Spectral gap of a quantum graph with seven vertices and eleven wires

The wires are AD, BF, DF, DG of length 1; AB, AC, BE, CE, CG, DE, FG of length 2. The Hamiltonian is −d²/dx², with ψ continuous and outgoing slopes that add up to zero at each vertex, so λ₁ = 0. Bound the gap λ₂. Does an extra wire raise it or lower it?

Bounds are rounded outwards (lower ones down, upper ones up). Percentages and ratios come from the printed bounds.

No single cut disconnects the graph, so rearrangement compares it with a ring of the same length 18: λ₂ ≥ π²/81 ≥ 0.121.

From above, take ψ linear on each wire, with A = −1, B = −6, C = 10, D = −3, E = 4, F = −7, G = −1.

wire | ℓ | ∫ψ′² | ∫ψ | ∫ψ²
AB | 2 | 25/2 | −7 | 86/3
AC | 2 | 121/2 | 9 | 182/3
AD | 1 | 4 | −2 | 13/3
BE | 2 | 50 | −2 | 56/3
BF | 1 | 1 | −13/2 | 127/3
CE | 2 | 18 | 14 | 104
CG | 2 | 121/2 | 9 | 182/3
DE | 2 | 49/2 | 1 | 26/3
DF | 1 | 16 | −5 | 79/3
DG | 1 | 4 | −2 | 13/3
FG | 2 | 18 | −8 | 38
all | 18 | 269 | 1/2 | 1190/3

With its mean removed, λ₂ ≤ 269/(1190/3 − (1/2)²/18) = 19368/28559 ≤ 0.6782.

On all such functions, ∫ψ′² − 0.66∫ψ² has the diagonal (0.9, 0.9, 0.18, 2.4, 0.18, 1.62, 0.9) and the off-diagonals −1.11 for ℓ = 1 and −0.72 for ℓ = 2. Of its pivots 0.900, 0.324, −1.42, 2.88, 1.19, 0.159, 0.388, one is negative, so these functions' gap exceeds 0.66. The rest of a general ψ vanishes at the vertices, adds its energy without a cross term, and costs at least π²/4. By Cauchy–Schwarz, 1/λ₂ ≤ 1/0.66 + 4/π², so λ₂ ≥ 0.5207. Dividing the wires into equal elements, the same two arguments give:

length | nodes | lower | upper | width/upper | time
1 | 14 | 0.572 | 0.609 | 6.1% | 2 ms
1/2 | 32 | 0.5781 | 0.5868 | 1.5% | 2 ms
1/4 | 68 | 0.5793 | 0.5815 | 0.38% | 6 ms
1/8 | 140 | 0.57964 | 0.58018 | 0.093% | 20 ms

On a wire of length ℓ, a solution of energy k² is fixed by its end values, which allows an exact count. The number of levels below k² is Σ⌊kℓ/π⌋ plus the number of negative Gaussian pivots of the vertex matrix with diagonal Σ cot kℓ and off-diagonals −1/sin kℓ.

Here every kℓ is below π, so only the pivots count.

k | pivots, A to G | count
0.7614 | 1.15, 0.270, −3.57, 3.51, 1.35, 0.0086, 0.0062 | 1
0.76141 | 1.15, 0.270, −3.57, 3.51, 1.35, 0.0083, −0.0043 | 2

The count alone gives 0.579729 ≤ λ₂ ≤ 0.579746, and its lower bound is 4.8 times the first one.

An extra wire adds both a connection and some length. The same count is repeated for four of the 21 pairs of vertices, starting where the trial ψ differs most.

added | ℓ | trial ψ at its vertices | new λ₂ ≥ | new λ₂ ≤ | change of midpoint
CF | 1 | 10, −7 | 0.60976 | 0.60977 | +5.2%
CF | 3 | 10, −7 | 0.56440 | 0.56441 | −2.6%
CF | 8 | 10, −7 | 0.17792 | 0.17793 | −69%
BE | 1 | −6, 4 | 0.55798 | 0.55799 | −3.8%
BE | 3 | −6, 4 | 0.43857 | 0.43858 | −24%
BE | 8 | −6, 4 | 0.16289 | 0.16290 | −72%
AE | 1 | −1, 4 | 0.58270 | 0.58271 | +0.51%
AE | 3 | −1, 4 | 0.52073 | 0.52074 | −10%
AE | 8 | −1, 4 | 0.17366 | 0.17367 | −70%
DG | 1 | −3, −1 | 0.56837 | 0.56838 | −2.0%
DG | 3 | −3, −1 | 0.47031 | 0.47032 | −19%
DG | 8 | −3, −1 | 0.16693 | 0.16694 | −71%

Among these, the largest rise is 5.2%, for CF of length 1, and the largest fall is 72%, for BE of length 8.